Bound states of a network with twelve attractive vertices and one lead

The wires are CD, DE, EG, GI, HJ of length 1; AB, AC, CF, FH, HK, HL, JL, KM of length 2. A half-infinite lead starts at G. A continuous ψ has the energy ∫ψ′² + Σαψ(vertex)², with α = −2 at A, B, C, E, G, H and I; α = −1 at D, F, J, K and L; α = 0 at M. Count the levels λ = −κ² below the continuum, and bound them.

Bounds on λ and κ are rounded outwards (lower ones down, upper ones up), and for the supersolution κ coth κℓ is rounded down and κ/sinh κℓ up. Percentages and factors come from the printed bounds, and are rounded up.

For given vertex values, named after the vertices, the least energy is approached with ψ linear on the wires and nearly constant on the leads:

−A² − 3B²/2 + D² + H²/2 − I² + J²/2 + M²/2 − AB − AC − 2CD − CF − 2DE − 2EG − FH − 2GI − 2HJ − HK − HL − JL − KM
= −(3/2)(B + A/3)² − (5/6)(A + 3C/5)² − (I + G)² + (G − E)² − (E + D)² + 2(D − C/2)² − (1/5)(C + 5F/2)² + (5/4)(F − 2H/5)² + (1/2)(M − K)² − (1/2)(K + H)² + (4/5)(H − 5J/4 − 5L/8)² − (3/4)(J + 3L/2)² + (11/8)L².

With seven negative squares, there are exactly seven negative levels.

Cutting every wire at its midpoint lowers all levels, and forcing ψ = 0 at a vertex's neighbours raises the lowest. Either way, each attractive vertex is left at the centre of a star, whose κ solves one equation.

vertex | cut star | pinned star
A | κ[2 tanh(κ)] = 2, κ ≤ 1.2 | κ[2 coth(2κ)] = 2, κ ≥ 0.957
B | κ[tanh(κ)] = 2, κ ≤ 2.066 | κ[coth(2κ)] = 2, κ ≥ 1.99
C | κ[tanh(κ/2) + 2 tanh(κ)] = 2, κ ≤ 1.005 | unbound: Σ1/ℓ = 2 ≥ 2
D | κ[2 tanh(κ/2)] = 1, κ ≤ 1.044 | unbound: Σ1/ℓ = 2 ≥ 1
E | κ[2 tanh(κ/2)] = 2, κ ≤ 1.544 | unbound: Σ1/ℓ = 2 ≥ 2
F, K, L | κ[2 tanh(κ)] = 1, κ ≤ 0.772 | unbound: Σ1/ℓ = 1 ≥ 1
G | κ[1 + 2 tanh(κ/2)] = 2, κ ≤ 1.028 | unbound: Σ1/ℓ = 2 ≥ 2
H | κ[tanh(κ/2) + 3 tanh(κ)] = 2, κ ≤ 0.826 | unbound: Σ1/ℓ = 5/2 ≥ 2
I | κ[tanh(κ/2)] = 2, κ ≤ 2.4 | κ[coth(κ)] = 2, κ ≥ 1.91
J | κ[tanh(κ/2) + tanh(κ)] = 1, κ ≤ 0.888 | unbound: Σ1/ℓ = 3/2 ≥ 1

So −5.76 ≤ λ₁ ≤ −3.96.

For given vertex values, the least energy plus κ²∫ψ² is a quadratic form. Its matrix Q has the diagonal α + κ×(leads) + Σκ coth κℓ and the off-diagonals −κ/sinh κℓ. At κ = 2.01, (κ coth κℓ, κ/sinh κℓ) is (2.083, 0.549) for ℓ = 1; (2.011, 0.073) for ℓ = 2. Rounded down and applied to (1, 7, 1, 1, 2, 1, 3, 1, 20, 1, 1, 1, 1), Q gives

A: 2.022×1 − 0.073×(7 + 1) = 1.438
B: 0.011×7 − 0.073×1 = 0.004
C: 4.105×1 − 0.073×(1 + 1) − 0.549×1 = 3.41
D: 3.166×1 − 0.549×(1 + 2) = 1.519
E: 2.166×2 − 0.549×(1 + 3) = 2.136
F: 3.022×1 − 0.073×(1 + 1) = 2.876
G: 4.176×3 − 0.549×(2 + 20) = 0.45
H: 6.116×1 − 0.073×(1 + 1 + 1) − 0.549×1 = 5.348
I: 0.083×20 − 0.549×3 = 0.013
J: 3.094×1 − 0.549×1 − 0.073×1 = 2.472
K: 3.022×1 − 0.073×(1 + 1) = 2.876
L: 3.022×1 − 0.073×(1 + 1) = 2.876
M: 2.011×1 − 0.073×1 = 1.938

Such a positive vector with no negative row (a supersolution) makes Q positive semidefinite, so λ₁ ≥ −4.0401. In general Q has one negative pivot for each level below −κ². Take the pivots from A to M.

At κ = 2.002 they are 2.01, 0.00067, 4.07, 3.08, 2.05, 3.01, 4.01, 6.08, 0.00068, 3.03, 3.01, 3.00, 2.00, and at 2.001 the negative ones are B's −0.00033 and I's −0.00035, so −4.0081 ≤ λ₁, λ₂ ≤ −4.0040.
At κ = 1.107 they are 0.268, −1.09, 1.47, 1.30, 0.237, 1.18, −1.06, 2.73, 0.013, 1.25, 1.24, 1.16, 1.09, and at 1.106 the negative ones are B's −1.1, G's −1.1 and I's −0.011, so −1.2255 ≤ λ₃ ≤ −1.2232.
At κ = 0.938 they are −0.034, 1.54, −0.443, 3.25, 0.324, 0.987, −1.00, 2.15, 0.022, 0.829, 0.891, 0.664, 0.883, and at 0.937 the negative ones are A's −0.036, C's −0.50, G's −1.1 and I's −0.062, so −0.8799 ≤ λ₄ ≤ −0.8779.
At κ = 0.792 they are −0.277, −0.723, 1.58, 0.886, −0.518, 0.683, 2.59, 1.61, −1.12, 0.556, 0.587, 0.039, 0.111, and at 0.791 the negative ones are A's −0.28, B's −0.73, E's −0.52, I's −1.1 and M's −0.072, so −0.6273 ≤ λ₅ ≤ −0.6256.
At κ = 0.518 they are −0.665, −1.07, 0.755, −0.037, 24.8, 0.154, −1.16, 1.74, −0.938, 0.686, 0.320, 0.021, 0.022, and at 0.517 the negative ones are A's −0.67, B's −1.1, D's −0.041, G's −1.2, I's −0.95 and L's −0.00087, so −0.2684 ≤ λ₆ ≤ −0.2672.
At κ = 0.477 they are −0.714, −1.10, 0.684, −0.206, 4.65, 0.072, −4.38, 1.26, −1.19, 0.276, 0.056, −6.43, 0.0044, and at 0.476 the negative ones are A's −0.71, B's −1.1, D's −0.21, G's −4.6, I's −1.2, L's −8.2 and M's −0.00019, so −0.22753 ≤ λ₇ ≤ −0.22657.

Against those upper bounds, κ² of the deepest cut stars overstates the binding energies by at most 44%, 6.7%, 95%, 65%, 75%, a factor of 4.0 and a factor of 4.5, and the supersolution, with κ set just above the numerical ground state's, overstates the first by at most 0.91%.

With R the inverse of the zero-energy form's matrix, changing one α by −1/Rᵥᵥ makes that form singular, and a level passes through zero.

vertex | α | Rᵥᵥ | the count becomes
A | −2 | −12/11 | 6 for α ≥ −13/12 ≈ −1.08
B | −2 | −26/33 | 6 for α ≥ −19/26 ≈ −0.731
C | −2 | 10/33 | 8 for α < −53/10 ≈ −5.30
D | −1 | 19/33 | 8 for α < −52/19 ≈ −2.74
E | −2 | −14/33 | 6 for α ≥ 5/14 ≈ 0.357
F | −1 | 28/33 | 8 for α < −61/28 ≈ −2.18
G | −2 | 19/33 | 8 for α < −71/19 ≈ −3.74
H | −2 | 10/33 | 8 for α < −53/10 ≈ −5.30
I | −2 | −14/33 | 6 for α ≥ 5/14 ≈ 0.357
J | −1 | 10/33 | 8 for α < −43/10 ≈ −4.30
K | −1 | −56/33 | 6 for α ≥ −23/56 ≈ −0.411
L | −1 | 8/11 | 8 for α < −19/8 ≈ −2.38
M | 0 | 10/33 | 8 for α < −33/10 ≈ −3.30